A particle in a wavy disc with the harmonics 5 and 6

A hard wall follows (1.25ρ cos t, ρ sin t), with ρ = 1 + 0.05 cos 5t − 0.02 cos 6t. Bound the lowest eigenvalue λ of the continuum −∇² inside.

Bounds, including those on the sums u and v, are rounded outwards (lower ones down, upper ones up). Percentages come from the printed bounds.

The area is 1.2518125π, so Faber–Krahn gives λ ≥ 4.619. In polar coordinates, these two sums solve −∇²ψ = k²ψ exactly, for k = 2.17 and 2.22:

u = J₀(2.17r) + 0.01 J₁(2.17r) cos θ + 0.31 J₂(2.17r) cos 2θ − 0.17 J₃(2.17r) cos 3θ + 0.25 J₄(2.17r) cos 4θ + 3.5 J₅(2.17r) cos 5θ − 6.8 J₆(2.17r) cos 6θ
v = J₀(2.22r) + 0.04 J₁(2.22r) cos θ + 0.3 J₂(2.22r) cos 2θ − 0.15 J₃(2.22r) cos 3θ + 0.26 J₄(2.22r) cos 4θ + 3 J₅(2.22r) cos 5θ − 5.5 J₆(2.22r) cos 6θ

Along the part of the wall that symmetry doesn't repeat, with each term rounded to four decimals and left out if that gives zero:

t | r, θ | u on the wall | v on the wall
0° | 1.288, 0.0° | −0.1825 + 0.0041 + 0.1480 − 0.0462 + 0.0265 + 0.1112 − 0.0528 = 0.0083 | −0.2083 + 0.0156 + 0.1444 − 0.0425 + 0.0296 + 0.1051 − 0.0483 = −0.0044
15° | 1.251, 12.1° | −0.1487 + 0.0043 + 0.1331 − 0.0352 + 0.0160 + 0.0483 − 0.0135 = 0.0043 | −0.1754 + 0.0163 + 0.1303 − 0.0324 + 0.0179 + 0.0457 − 0.0124 = −0.0100
30° | 1.165, 24.8° | −0.0618 + 0.0045 + 0.0904 − 0.0102 − 0.0030 − 0.0400 + 0.0261 = 0.0060 | −0.0899 + 0.0172 + 0.0889 − 0.0094 − 0.0034 − 0.0379 + 0.0239 = −0.0106
45° | 1.092, 38.7° | 0.0185 + 0.0041 + 0.0290 + 0.0143 − 0.0139 − 0.0522 + 0.0131 = 0.0129 | −0.0099 + 0.0161 + 0.0286 + 0.0133 − 0.0156 − 0.0496 + 0.0121 = −0.0050
60° | 1.073, 54.2° | 0.0399 + 0.0031 − 0.0409 + 0.0300 − 0.0116 + 0.0008 − 0.0159 = 0.0054 | 0.0115 + 0.0123 − 0.0405 + 0.0279 − 0.0131 + 0.0008 − 0.0146 = −0.0157
75° | 1.068, 71.5° | 0.0462 + 0.0017 − 0.1032 + 0.0257 + 0.0039 + 0.0485 − 0.0068 = 0.0160 | 0.0179 + 0.0067 − 0.1021 + 0.0238 + 0.0044 + 0.0460 − 0.0062 = −0.0095
90° | 1.020, 90.0° | 0.1029 − 0.1233 + 0.0122 + 0.0145 = 0.0063 | 0.0749 − 0.1222 + 0.0137 + 0.0134 = −0.0202
105° | 0.969, 108.5° | 0.1645 − 0.0018 − 0.0929 − 0.0205 + 0.0028 − 0.0311 − 0.0039 = 0.0171 | 0.1371 − 0.0071 − 0.0923 − 0.0191 + 0.0031 − 0.0296 − 0.0036 = −0.0115
120° | 1.020, 125.8° | 0.1030 − 0.0032 − 0.0388 − 0.0267 − 0.0097 − 0.0006 − 0.0119 = 0.0121 | 0.0749 − 0.0128 − 0.0385 − 0.0248 − 0.0110 − 0.0006 − 0.0110 = −0.0238
135° | 1.172, 141.3° | −0.0696 − 0.0038 + 0.0308 − 0.0167 − 0.0176 + 0.0717 + 0.0195 = 0.0143 | −0.0976 − 0.0147 + 0.0302 − 0.0155 − 0.0198 + 0.0680 + 0.0178 = −0.0316
150° | 1.268, 155.2° | −0.1647 − 0.0039 + 0.0953 + 0.0121 − 0.0040 + 0.0581 + 0.0416 = 0.0345 | −0.1910 − 0.0147 + 0.0931 + 0.0111 − 0.0045 + 0.0550 + 0.0380 = −0.0130
165° | 1.219, 167.9° | −0.1177 − 0.0045 + 0.1312 + 0.0334 + 0.0147 − 0.0431 − 0.0117 = 0.0023 | −0.1450 − 0.0172 + 0.1286 + 0.0308 + 0.0165 − 0.0409 − 0.0107 = −0.0379
180° | 1.162, 180.0° | −0.0596 − 0.0049 + 0.1392 + 0.0375 + 0.0190 − 0.0710 − 0.0302 = 0.0300 | −0.0877 − 0.0190 + 0.1370 + 0.0348 + 0.0213 − 0.0674 − 0.0277 = −0.0087

A fine grid with a bound on the second derivative proves u ≥ 0.0012 and v ≤ −0.0044 on the whole wall. As v(0) = 1, a nodal domain of v lies inside, so λ ≤ 2.22² = 4.9284. If u were negative somewhere inside, that nodal domain would have the level 2.17², and so by Faber–Krahn an area of at least 1.228π. For r ≤ 0.2, |Jₘ(x)| ≤ (x/2)ᵐ/m! gives u ≥ J₀(0.434) − 0.010 > 0. The remaining area 1.2118125π is too small. So u is positive, and by Barta λ ≥ 2.17² = 4.7089. Linear programs for the coefficients, which must leave a margin for the gaps in the grid, give:

highest order | lower | upper | gap/upper | time
0 | 3.48 | 6.17 | 44% | 0.2 s
1 | 3.54 | 5.75 | 38% | 0.3 s
2 | 4.27 | 5.28 | 19% | 0.4 s
4 | 4.31 | 5.22 | 17% | 0.5 s
7 | 4.73 | 4.87 | 2.9% | 0.9 s
11 | 4.784 | 4.820 | 0.75% | 1.1 s
17 | 4.796 | 4.808 | 0.25% | 1.6 s

The best lower bound, 4.796, beats Faber–Krahn by 3.8%.